The monomer–dimer gas on the maple-leaf lattice with two types of bond

The infinite maple-leaf lattice has sites A to F in each cell (r₁,r₂). With a bare letter meaning cell 0, the bonds of type 1 are the translates of A–B, A–C, A–D, A–E(0,−1), B–C, B–D(−1,0), B–F(0,−1), C–E(−1,0), C–F, D–E, D–F and E–F; those of type 2 are the translates of A–F(0,−1), B–E(−1,0) and C–D. Dimers cover bonds, no two sharing a site, with activity 3z on type 1 and z on type 2, where z = 1/2. Bound the pressure p = lim (ln Z)/N per site.

Bounds are rounded outwards (lower ones down, upper ones up). Gaps and percentages come from the printed numbers.

By Heilmann–Lieb the matching polynomial's roots are real, with squares x ≤ 4×12 = 48, as a path continues along bonds of total weight at most 12. So p is the mean of g(x) = ½ ln(1 + (1/2)x), whose derivatives alternate in sign. By Godsil, ⟨xᵏ⟩ counts closed walks of length 2k on the tree of self-avoiding paths, each outward step weighted by its activity over z.

From any site, the paths of 1, 2, … steps weigh 13, 132, 1236, 11196, 100134, and the closed walks of 2, 4, … steps 13, 13² + 4×3×10 + 12 = 301, 13³ + 2×13×132 + 4×3×10² + 12² + 1236 = 8209, then 241825 and 7449493.
With eight rings of 3 bonds per cell, of total weight 108, the mean first departs from that on the tree of all non-reversing paths at k = 3: 8317 − 6×108/6 = 8209.

For k = 0, 1, …, the moments mₖ = ⟨xᵏ⟩ begin 1, 13, 301, 8209, 241825, 7449493, 236285587, 7650800905. The means of (48 − x)xᵏ begin 35, 323, 6239, 152207, 4158107, 121290077.

A Gauss, Radau or Lobatto rule replaces the spectrum by a few weighted nodes with the same moments up to order K, fixing none, one or both ends of x's range as nodes. The others are the roots of a polynomial that is orthogonal under the weight which vanishes at those ends. The rule integrates a Hermite interpolant of g, whose remainder has one sign, so rules with a node at 0 give lower bounds and the others upper bounds.
K = 1: Lobatto gives (35/48) g(0) + (13/48) g(48), so p ≥ 0.435.
   Gauss gives g(13), so p ≤ 1.008.
K = 2: Radau gives (132/301) g(0) + (169/301) g(301/13), so p ≥ 0.710.
   Radau gives 0.9027 g(323/35) + (132/1357) g(48) ≈ 0.779 + 0.157, so p ≤ 0.936.
K = 3: Lobatto gives (559/1468) g(0) + 0.5830 g(367/19) + (79/2180) g(48) ≈ 0 + 0.690 + 0.058, so p ≥ 0.748.
   Gauss, from the roots of 11x² − 358x + 1343, gives 0.6370 g(4.327) + 0.3630 g(28.22) ≈ 0.367 + 0.493, so p ≤ 0.860.
K = 4: Radau, from the roots of 1343x² − 56068x + 450137, gives 0.2788 g(0) + 0.4630 g(10.85) + 0.25816 g(30.902) ≈ 0 + 0.431 + 0.361, so p ≥ 0.792.
   Radau, from the roots of 9503x² − 276004x + 853145, gives 0.5826 g(3.517) + 0.4042 g(25.53) + 0.01321 g(48) ≈ 0.296 + 0.530 + 0.021, so p ≤ 0.847.
K = 5: Lobatto, from the roots of 853145x² − 32787424x + 231288227, gives 0.2547 g(0) + 0.44386 g(9.3091) + 0.2967 g(29.12) + 0.004721 g(48) ≈ 0 + 0.384 + 0.407 + 0.008, so p ≥ 0.799.
   Gauss, from the roots of 83x³ − 4230x² + 52713x − 93386, gives 0.4568 g(2.116) + 0.3483 g(16.37) + 0.194941 g(32.4734) ≈ 0.165 + 0.386 + 0.278, so p ≤ 0.829.

Gaps are relative to the last row's midpoint, p ≈ 0.816, and K = 9 is skipped.
K | p ≥ | p ≤ | gap/p
6 | 0.809 | 0.826 | 2.1%
7 | 0.8113 | 0.8201 | 1.1%
8 | 0.8142 | 0.8192 | 0.61%
10 | 0.8157 | 0.8173 | 0.20%
11 | 0.81588 | 0.81680 | 0.11%
These rules and 11 exact moments took 0.3 s. The Mayer series begins 13/4 − 301/16 + 8209/48 − 241825/128 ≈ −1734, with growing terms. At K = 8, knowing only x ≤ 96 gives p ≤ 0.8197, and having no ceiling p ≤ 0.8201, which multiply the gap by 1.1 and 1.2.

The covered share of the sites is ρ = ⟨zx/(1 + zx)⟩. Its derivatives in x alternate too, and the rules without the top node are Padé approximants. These are the first few.
ρ ≤ 13z/(1 + 13z) ≤ 0.8667
ρ ≥ 169z/(13 + 301z) ≥ 0.5168
ρ ≤ (143z + 1343z²)/(11 + 358z + 1343z²) ≤ 0.7747
ρ ≥ (17459z + 324641z²)/(1343 + 56068z + 450137z²) ≥ 0.6334
ρ ≤ (1079z + 30007z² + 93386z³)/(83 + 4230z + 52713z² + 93386z³) ≤ 0.7289
K = 11 gives 0.6919 ≤ ρ ≤ 0.6970. The Bethe approximation, which ignores rings, gives p ≈ 0.8197, and that lies 0.36% of p above the upper bound.